Three-spin clusters in a Heisenberg magnet on a sawtooth ring of three triangles

Site i has spin sᵢ and spin vector Sᵢ (ħ = 1). Enclose the lowest eigenvalue E₀ of
  (a) H = 6S₁·S₂ + 6S₁·S₃ + 6S₁·S₅ + 5S₁·S₆ + 2S₂·S₃ + 6S₃·S₄ + 2S₃·S₅ + 6S₄·S₅ + 5S₅·S₆, with all spins 1/2
  (b) H = 2S₁·S₂ + S₁·S₃ + S₁·S₅ + S₁·S₆ + S₂·S₃ + 2S₃·S₄ + S₃·S₅ + S₄·S₅ + 2S₅·S₆, with all spins 1/2
  (c) H = 5S₁·S₂ + 4S₁·S₃ + 4S₁·S₅ + 5S₁·S₆ + 5S₂·S₃ + 5S₃·S₄ + 4S₃·S₅ + 5S₄·S₅ + 5S₅·S₆, with all spins 1/2

Bounds are rounded outwards (lower ones down, upper ones up). Percentages come from the rounded numbers as printed.

(a) Giving each term its own lowest eigenvalue, E₀ ≥ −33. On the doublets of three spins ½, the swaps 2Sᵢ·Sⱼ + ½ act as reflections in mirrors 60° apart. So a cluster with couplings u, v, w has the levels −(u + v + w)/4 ± R/2, with R² = u² + v² + w² − uv − uw − vw, and a quartet at (u + v + w)/4. Split H into these parts:
  (11/2)S₁·S₂ + (11/2)S₁·S₃ + 2S₂·S₃ has R² = 121/4 + 121/4 + 4 − 121/4 − 11 − 11 = 49/4, minimum −5
  (1/2)S₁·S₂ + (1/2)S₁·S₅ has R² = 1/4 + 1/4 − 1/4 = 1/4, minimum −1/2
  (1/2)S₁·S₃ + (1/2)S₁·S₅ has R² = 1/4, minimum −1/2
  5S₁·S₅ + 5S₁·S₆ + 5S₅·S₆ has R² = 25 + 25 + 25 − 25 − 25 − 25 = 0, minimum −15/4
  6S₃·S₄ + 2S₃·S₅ + 6S₄·S₅ has R² = 36 + 4 + 36 − 12 − 36 − 12 = 16, minimum −11/2
The shared terms add up: 11/2 + 1/2 = 6 for S₁·S₂, S₁·S₃; 1/2 + 1/2 + 5 = 6 for S₁·S₅. So E₀ ≥ −61/4 = −15.25.

For an upper bound, take 5a − 2b + c, where a = (1,2)(3,4)(5,6), b = (1,3)(2,6)(4,5), c = (1,5)(2,4)(3,6) are products of singlets (↑↓ − ↓↑)/√2. Between two of them, Sᵢ·Sⱼ is −3/4 or 3/4 times the overlap if their bonds link i to j in an odd or even number of steps, and otherwise 0. So
  ⟨a|H|a⟩ = (3/4)(−6 − 6 − 5) = −51/4
  ⟨a|b⟩ = −1/4, ⟨a|H|b⟩ = (−3/16)(−6 − 6 − 6 + 5 + 2 − 6 + 2 − 6 − 5) = 39/8
  ⟨a|c⟩ = 1/4, ⟨a|H|c⟩ = (3/16)(−6 − 6 − 6 + 5 + 2 − 6 + 2 − 6 − 5) = −39/8
  ⟨b|H|b⟩ = (3/4)(−6 − 6) = −9
  ⟨b|c⟩ = −1/4, ⟨b|H|c⟩ = (−3/16)(−6 − 6 − 6 + 5 + 2 − 6 + 2 − 6 − 5) = 39/8
  ⟨c|H|c⟩ = (3/4)(−6) = −9/2
and ⟨H⟩ = [25·(−51/4) − 20·(39/8) + 10·(−39/8) + 4·(−9) − 4·(39/8) − 9/2]/[25 − 20·(−1/4) + 10·(1/4) + 4 − 4·(−1/4) + 1] = −150/11 ≤ −13.6363.

Hence −15.25 ≤ E₀ ≤ −13.6363, a gap of 12% of the trial energy's depth below the spectrum's mean (at 0). Numerically (uncertified) E₀ ≈ −13.6495, so the lower bound has over 99% of the slack.

(b) Term by term, E₀ ≥ −9. Split H into these parts:
  S₁·S₂ ≥ −3/4
  S₃·S₄ ≥ −3/4
  S₅·S₆ ≥ −3/4
  S₁·S₂ + S₁·S₃ + S₂·S₃ has R² = 1 + 1 + 1 − 1 − 1 − 1 = 0, minimum −3/4
  S₁·S₅ + S₁·S₆ + S₅·S₆ has R² = 0, minimum −3/4
  S₃·S₄ + S₃·S₅ + S₄·S₅ has R² = 0, minimum −3/4
Here 1 + 1 = 2 for S₁·S₂, S₃·S₄, S₅·S₆. So E₀ ≥ −9/2 = −4.5.

For an upper bound, take the state with
  the singlets S₁·S₂ = S₃·S₄ = S₅·S₆ = −3/4
A bond between separate factors of the state gives ⟨Sᵢᶻ⟩⟨Sⱼᶻ⟩. This gives ⟨H⟩ = 2·(−3/4) + 2·(−3/4) + 2·(−3/4) = −9/2 = −4.5. The bounds meet, so E₀ = −9/2 = −4.5.

(c) Term by term, E₀ ≥ −63/2. Split H into these parts:
  4S₁·S₂ + 4S₁·S₃ + 4S₂·S₃ has R² = 16 + 16 + 16 − 16 − 16 − 16 = 0, minimum −3
  S₁·S₂ + S₁·S₆ has R² = 1 + 1 − 1 = 1, minimum −1
  4S₁·S₅ + 4S₁·S₆ + 4S₅·S₆ has R² = 0, minimum −3
  S₂·S₃ + S₃·S₄ has R² = 1, minimum −1
  4S₃·S₄ + 4S₃·S₅ + 4S₄·S₅ has R² = 0, minimum −3
  S₄·S₅ + S₅·S₆ has R² = 1, minimum −1
Here 4 + 1 = 5 for S₁·S₂, S₂·S₃, S₅·S₆, S₄·S₅; 1 + 4 = 5 for S₁·S₆, S₃·S₄. So E₀ ≥ −12.

For an upper bound, take a + b, where a = (1,2)(3,4)(5,6), b = (1,6)(2,3)(4,5). Between two of them, Sᵢ·Sⱼ is −3/4 or 3/4 times the overlap if their bonds link i to j in an odd or even number of steps, and otherwise 0. So
  ⟨a|H|a⟩ = (3/4)(−5 − 5 − 5) = −45/4
  ⟨a|b⟩ = 1/4, ⟨a|H|b⟩ = (3/16)(−5 + 4 + 4 − 5 − 5 − 5 + 4 − 5 − 5) = −27/8
  ⟨b|H|b⟩ = (3/4)(−5 − 5 − 5) = −45/4
and ⟨H⟩ = [−45/4 + 2·(−27/8) − 45/4]/[1 + 2·(1/4) + 1] = −117/10 = −11.7.

Hence −12 ≤ E₀ ≤ −11.7, a gap of 2.6% of the trial energy's depth below the spectrum's mean (at 0). Numerically E₀ ≈ −11.7268, so the lower bound has 91% of the slack.